The C5–C6 π bond order in pyridine-2-thione from energy bounds alone

Pyridine-2-thione, C₅H₅NS, is the planar ring NH–C(S)–CH–CH–CH–CH, numbered 1 to 6 in that order, with S7 on C2. The ring atoms lie on a circle in the yz plane, with z pointing from its centre to N1 and numbers increasing from +z towards +y, and outside bonds are radial. It has N1–C2 = 1.38, C2–C3 = 1.44, C3–C4 = 1.37, C4–C5 = 1.43, C5–C6 = 1.37, C6–N1 = 1.36, C2–S7 = 1.68, N–H = 1.01 and C–H = 1.09 Å. Ĥ is the Coulomb Hamiltonian of 8 π electrons (50 more are frozen) in 7 orbitals: π₁² π₂² π₃² π₄² of Hartree–Fock (RHF) in cc-pVDZ, and the 3 virtual π combinations closest to the STO-3G space. Its rounded integrals define a finite-basis problem, not the continuum one. Energies are in mEh, with totals counted from E(RHF) = −644.241 Eh. The Fock levels are π₁ −603 (49% on N1), π₂ −434 (36% on C4), π₃ −408 (24% on C2), π₄ −279 (57% on S7), π₅ 156 (32% on C4), π₆ 214 and π₇ 401 (24% on C4). Percentages are uncertified weights of orbitals on atoms and, below, of vectors in excitations i → a of the RHF determinant (only the largest are listed).

ψ is the lowest of 490 ¹A′ states (in Cs), and A is the C5–C6 π bond order, ½(u†v + v†u) summed over spin, for their atomic p_x orbitals u and v. Operators are projected on these states. Atomic orbitals are the valence STO-3G functions, projected on the active orbitals and Löwdin-orthogonalized. Enclose ⟨A⟩ in ψ from the concavity of the lowest energy of Ĥ + λA, using a sharp floor under the second level and these trial states, found anew at each λ in fixed orbitals: configuration interaction truncated by excitation rank. Bounds are rounded outwards. Widths are taken from the printed bounds; other table entries, intermediate steps and diagnostics use unrounded values.

As exceptions, the worked example's bounds on ⟨A⟩, its δ, each λ* and ratios quoted in the text come from the printed numbers. The Ritz bound U is rounded up, and Temple's L down.

Shell by shell, RHF gives 2×0.1079 (π₁) + 2×0.0180 (π₂) + 2×0.1867 (π₃) + 2×0.0878 (π₄) ≈ 0.801. A's spectrum lies between A₋ = −1 and A₊ = 1. With ψ as a trial state, the lowest ¹A′ level of Ĥ + λ(A − 0.8) obeys E₀(λ) ≤ E₀(0) + λ(⟨A⟩ − 0.8). So ⟨A⟩ is enclosed by a Ritz bound U ≥ E₀(0) and Temple's L = E − σ²/(β − E) ≤ E₀(±λ), where E and σ are a trial state's mean energy and spread. β is the second level (at λ = 0, 75% π₄ → π₅) rounded down, and is proved by an untimed Cholesky factorization after lifting the lowest state. λ is in mEh.

CISDT (255 functions) has U = −59.3. At λ = 100, L = −66.30 − 66.147²/(118 + 66.30) ≈ −90.1, so ⟨A⟩ ≥ 0.8 + (−90.1 + 59.3)/100 ≈ 0.49. At λ = −500, L = −91.24 − 55.526²/(146 + 91.24) ≈ −104.3, so ⟨A⟩ ≤ 0.8 + (−59.3 + 104.3)/500 ≈ 0.89.
λ | E | σ | β | L | ⟨A⟩
−1000 | −162.6 | 58.7 | 74 | −177.2 | ≤ 0.92
−500 | −91.2 | 55.5 | 146 | −104.3 | ≤ 0.89
−200 | −63.2 | 57.4 | 168 | −77.5 | ≤ 0.90
−100 | −59.1 | 59.1 | 166 | −74.6 | ≤ 0.96
0 | −59.4 | 61.8 | 153 | −77.4 | –
20 | −60.2 | 62.5 | 148 | −79.0 | ≥ −0.19
50 | −61.8 | 63.7 | 139 | −82.1 | ≥ 0.34
100 | −66.3 | 66.1 | 118 | −90.1 | ≥ 0.49
200 | −83.3 | 73.3 | 59 | −121.1 | ≥ 0.49
500 | −263.1 | 155 | −251 | −2250.2 | ≥ −3.59

Summed over excited states, the uncertified curvature −E₀″(0) is χ = 2×0.115²/215 (75% π₄ → π₅) + 2×0.167²/304 (51% π₃ → π₅) + 2×0.123²/763 (12% π₄² → π₆ π₇) + 2×0.0992²/769 (9.0% π₂² → π₅ π₆) + … ≈ 0.000673. If the uncertainty δ = U − L(0) = 18.1 and χ stayed constant, ±λ would give a width of 2δ/λ + χλ, which is least, 0.31, at λ* = √(36.2/0.000673) ≈ 230. Of the actual 0.40, rounding aside, about 58% comes from the errors of L, 35% from curvature and the rest from the error of U.

For each trial space, trying round λ in a range set by λ*, the excitation gap and A's spread, and with the width in units of 0.0370, the distance from RHF's 0.8009 to the uncertified true 0.7639:
trial | dimension | ms each | δ | λ* | best λ tried | lower | upper | width
RHF | 1 | <0.1 | 330 | 990 | 100, −500 | A₋ | A₊ | 54
CISD | 91 | 0.8 | 23 | 260 | 100, −500 | 0.43 | 0.92 | 13
CISDT | 255 | 3 | 18 | 230 | 100, −500 | 0.49 | 0.89 | 11
CISDTQ | 420 | 9 | 0.41 | 35 | ±50 | 0.736 | 0.787 | 1.4
CISDTQ5 | 480 | 13 | 0.25 | 27 | ±20 | 0.743 | 0.783 | 1.1

From CISDT to CISDTQ5, δ shrinks 72-fold and the width 10-fold. The RHF value, 0.8009, is first excluded by CISDTQ, and CISDTQ5 proves that correlation in this space lowers ⟨A⟩ by 0.017 to 0.058. Of the uncertified shift, −0.0370, changes of occupation (chiefly π₂ −0.050, π₃ −0.049, π₄ −0.044, π₅ +0.067 and π₆ +0.063) supply −0.0367. The other −0.0003 is off-diagonal, A_pq times the density matrix, with its largest terms from π₄–π₅ (2×0.0718×0.0500 ≈ 0.0072), π₃–π₄ (2×0.132×(−0.0252) ≈ −0.0067) and π₂–π₆ (2×0.107×0.0289 ≈ 0.0062).